Certified correlations of the spin-3/2 Heisenberg chain

Each site n ∈ ℤ has a spin Sₙ of length 3/2 (ħ = 1), and

H = Σₙ Sₙ·Sₙ₊₁.

Bound the mean of O = (Sₙ·Sₙ₊₁)², averaged over n, in every ground state, and then other correlations.

Bounds are rounded outwards (lower ones down, upper ones up). Widths come from the printed bounds.

The spectrum of O runs from 0.5625 to 14.0625. A matrix-product state of bond dimension χ = 48 has energy at most U = −2.8282 per site. A ground state of H is a trial state for H + tΣₙO, so if that operator's energy is at least L(t), then t⟨O⟩ ≥ L(t) − U.

For t = 0.25, that operator is the sum of the translates of

K = S₁·S₂ + 0.25 (S₁·S₂)².

The sectors of K begin at −15/64 ≈ −0.234 for total spin 0, −55/64 ≈ −0.859 for 1, −39/64 ≈ −0.609 for 2 and 225/64 ≈ 3.516 for 3. So ⟨O⟩ ≥ (−55/64 + 2.8282)/0.25 ≥ 7.875.

For t = −1, take

K = 0.5 S₁·S₂ + 0.5 S₂·S₃ − 0.5 (S₁·S₂)² − 0.5 (S₂·S₃)².

The lowest sectors of K begin at −8.0625 for total spin ½, −(165 + 6√57)/16 ≈ −13.144 for 3/2 and −7.519 for 5/2. So ⟨O⟩ ≤ (−13.144 + 2.8282)/(−1) ≤ 10.316.

Averaged over translations, any state's density matrix on S₁…S₅ has equal marginals on its first and last four spins. Minimizing the energy over all such matrices, at round values of t picked with hindsight from the optimization below, gives:

t | L(t) | ⟨O⟩
−1 | −12.574 | ≤ 9.746
−0.5 | −7.676 | ≤ 9.696
−0.2 | −4.7849 | ≤ 9.784
0.1 | −1.9752 | ≥ 8.530
0.2 | −1.0720 | ≥ 8.781
0.5 | 0.081 | ≥ 5.818

With t optimized for each side, and shown rounded, the interval closes as follows. Each row rests on separate certificates, which are not printed. At infinite t, H drops out, which leaves a bound on O alone, such as an end of its spectrum. Widths are fractions of the operator's spectral range.

cluster | L(0) | best t (lower, upper) | ⟨O⟩ | width | time
S₁S₂ | −3.75001 | 0.15385, −∞ | 8.070 to 14.0625 | 44% | 0.05 s
S₁S₂S₃ | −3.00001 | 0.1977, −1.118 | 8.736 to 10.315 | 12% | 0.1 s
S₁…S₄ | −3.00001 | 0.21159, −1.118 | 8.769 to 10.315 | 11% | 0.2 s
S₁…S₅ | −2.899 | 0.20445, −0.446 | 8.782 to 9.693 | 6.7% | 0.5 s

Without any U, S₁…S₅ allows 1.897 to 9.983; with U = −2.24999 (χ = 1), 6.180 to 9.983; with U = −2.718 (χ = 2), 8.265 to 9.856; with U = −2.798 (χ = 4), 8.637 to 9.752.

The same method bounds other means. The last two columns, from the density matrix that gives L(0) and from the trial state, are uncertified.

operator | spectral range | proved on S₁…S₅ | width | at L(0) | trial state
(Sₙ·Sₙ₊₁)² | 13.5 | 8.782 to 9.693 | 6.7% | 9.312 | 8.996
Sₙ·Sₙ₊₂ | 6 | 1.638 to 2.230 | 9.9% | 2.035 | 1.874
Sₙ·Sₙ₊₃ | 6 | −2.553 to −1.279 | 21% | −2.023 | −1.606